How much frustration a ferromagnet on the frustrated bilayer square lattice survives, J = (J₁, −1, −1)

Spins 1/2 sit on the infinite frustrated bilayer square lattice. Its 2D cell has two sites (A1, A2), and A1(1,0) is A1 shifted by (1,0) cells. Each cell's nine bonds form three symmetry classes:
class 1, J₁ > 0: A1–A1(1,0), A1–A1(0,1), A2–A2(1,0), A2–A2(0,1) (in a layer, making separate nets)
class 2, J₂ = −1: A1–A2 (rungs, making dimers)
class 3, J₃ = −1: A1–A2(1,0), A1–A2(−1,0), A1–A2(0,1), A1–A2(0,−1) (diagonals between the layers, making separate nets)
H = Σ J Sᵢ·Sⱼ counts each bond once, with ħ = 1. Bound J₁*, the largest J₁ at which the fully polarized state is a ground state.

Bounds are rounded outwards (lower ones down, upper ones up), and a tiny safety margin can shift even round values. Gaps and percentages come from the printed bounds.

Let p₁, p₂, p₃ average the singlet projector Π = 1/4 − S·S by class. A cell's energy exceeds the polarized state's by −4J₁p₁ + p₂ + 4p₃. Three spins obey aΠ₁₂ + bΠ₂₃ ≥ Π₁₃/(1/a + 1/b) for a, b > 0, like conductances in series. The path A1–A2(1,0)–A1(1,0) spans a class-1 bond. Sharing each ferromagnetic coupling among that path's symmetry copies gives 1/4 to its one class-2 bond and 1 to its one class-3 bond. So J₁* ≥ 1/(4 + 1) = 1/5.

To test a magnon, tilt the spins by small angles proportional to u = −1, 1 on A1, A2, changing sign with each step along the first or second axis. A bond's Π is then proportional to (Δu)², and by class Σ(Δu)² is 4 × 2² = 16, 4 and 0. So J₁* ≤ 4/16 = 1/4 = 0.25.

Each of these optimized states lies below the polarized one for J₁ over its entry, by interval arithmetic.
state | J₁* ≤
four unentangled spins, repeated by (1,1) (1,−1), with p₁ = 0.50 | 0.251
one 16-site cluster, repeated by (2,−2) (1,3), with p₁ = 0.50 | 0.226
one 16-site cluster joined by four 4-site gates, repeated by (2,2) (2,−2), with p₁ = 0.51 | 0.226
A search for compact bound states of two, three or four magnons found none that beats one magnon.

Spread the coefficients of −4J₁p₁ + p₂ + 4p₃ over a cluster to make an operator W, perhaps with added terms whose weights cancel over equivalent places. If W ≥ 0, then summing its symmetry copies shows that no state lies below the polarized one, so J₁* ≥ J₁. Here are six of 49 clusters tried with tuned weights, each the best trade-off of bound and simplicity in its size range, except III, picked as a weaker contrast:
I, A1 with four of its nine neighbours: A1, A1(−1,0), A2, A2(−1,0), A1(1,0)
II, A1 with seven of its nine neighbours: A1, A1(−1,0), A2, A2(−1,0), A1(1,0), A2(1,0), A1(0,1), A1(0,−1)
III, a class-1 square with four of its 20 neighbours: A1, A1(1,0), A1(1,1), A1(0,1), A2, A2(1,0), A2(0,1), A2(1,1)
IV, a class-2 bond with its eight neighbours: A1, A2, A1(1,0), A1(−1,0), A1(0,1), A1(0,−1), A2(1,0), A2(−1,0), A2(0,1), A2(0,−1)
V, a tetrahedron with eight of its twelve neighbours: A1, A2, A1(1,0), A2(1,0), A1(0,1), A1(0,−1), A2(0,1), A2(0,−1), A1(1,1), A1(1,−1), A2(1,1), A2(1,−1)
VI, a class-1 bond with twelve of its 14 neighbours: A1, A1(1,0), A2, A2(1,0), A1(−1,0), A1(2,0), A1(0,1), A1(0,−1), A1(1,1), A1(1,−1), A2(0,1), A2(0,−1), A2(1,1), A2(1,−1)
The table has the best J₁ at which a search by Newton's method certified each, to 0.001, with the number of free weights in brackets.
cluster | sites | equal weights | tuned weights | added pair terms | added four-site terms | gap relative to 0.226 | seconds
I | 5 | 0.210 | 0.214 (5) | none free | 0.215 (6) | 4.9% | 0.2
II | 8 | 0.199 | 0.218 (5) | 0.218 (7) | 0.219 (26) | 3.1% | 1
III | 8 | 0.217 | none free | none free | none free | 4.0% | 0.4
IV | 10 | 0.212 | 0.219 (1) | none free | none free | 3.1% | 1
V | 12 | 0.219 | 0.220 (5) | none free | not run | 2.7% | 2
VI | 14 | 0.217 | 0.220 (11) | 0.220 (21) | not run | 2.7% | 10

At J₁ = 0.22, number the sites of VI from 1 to 14 and share out these weights evenly:
Π, class 1, total −0.88: −0.12 over 1–2; −0.02 over 1–5, 2–6; −0.26 over 1–7, 1–8, 2–9, 2–10; −0.1 over 3–4; −0.25 over 3–11, 3–12, 4–13, 4–14; −0.06 over 7–9, 8–10; −0.07 over 11–13, 12–14
Π, class 2, total 1: 0.54 over 1–3, 2–4; 0.46 over 7–11, 8–12, 9–13, 10–14
Π, class 3, total 4: 1 over 1–4, 2–3; 1.75 over 1–11, 1–12, 2–13, 2–14; 0.03 over 3–5, 4–6; 0.6 over 3–7, 3–8, 4–9, 4–10; 0.62 over 7–13, 8–14, 9–11, 10–12
Interval Cholesky factorization proves W ≥ 0.0012 outside the polarized multiplet, where it vanishes, so J₁* ≥ 0.22.

So 0.220 ≤ J₁* ≤ 0.226. Cluster V closes 77% of the distance from 0.2 to 0.226. The softest single magnon found would put the threshold at 0.250, which the state of one 16-site cluster proves too high by at least 0.024.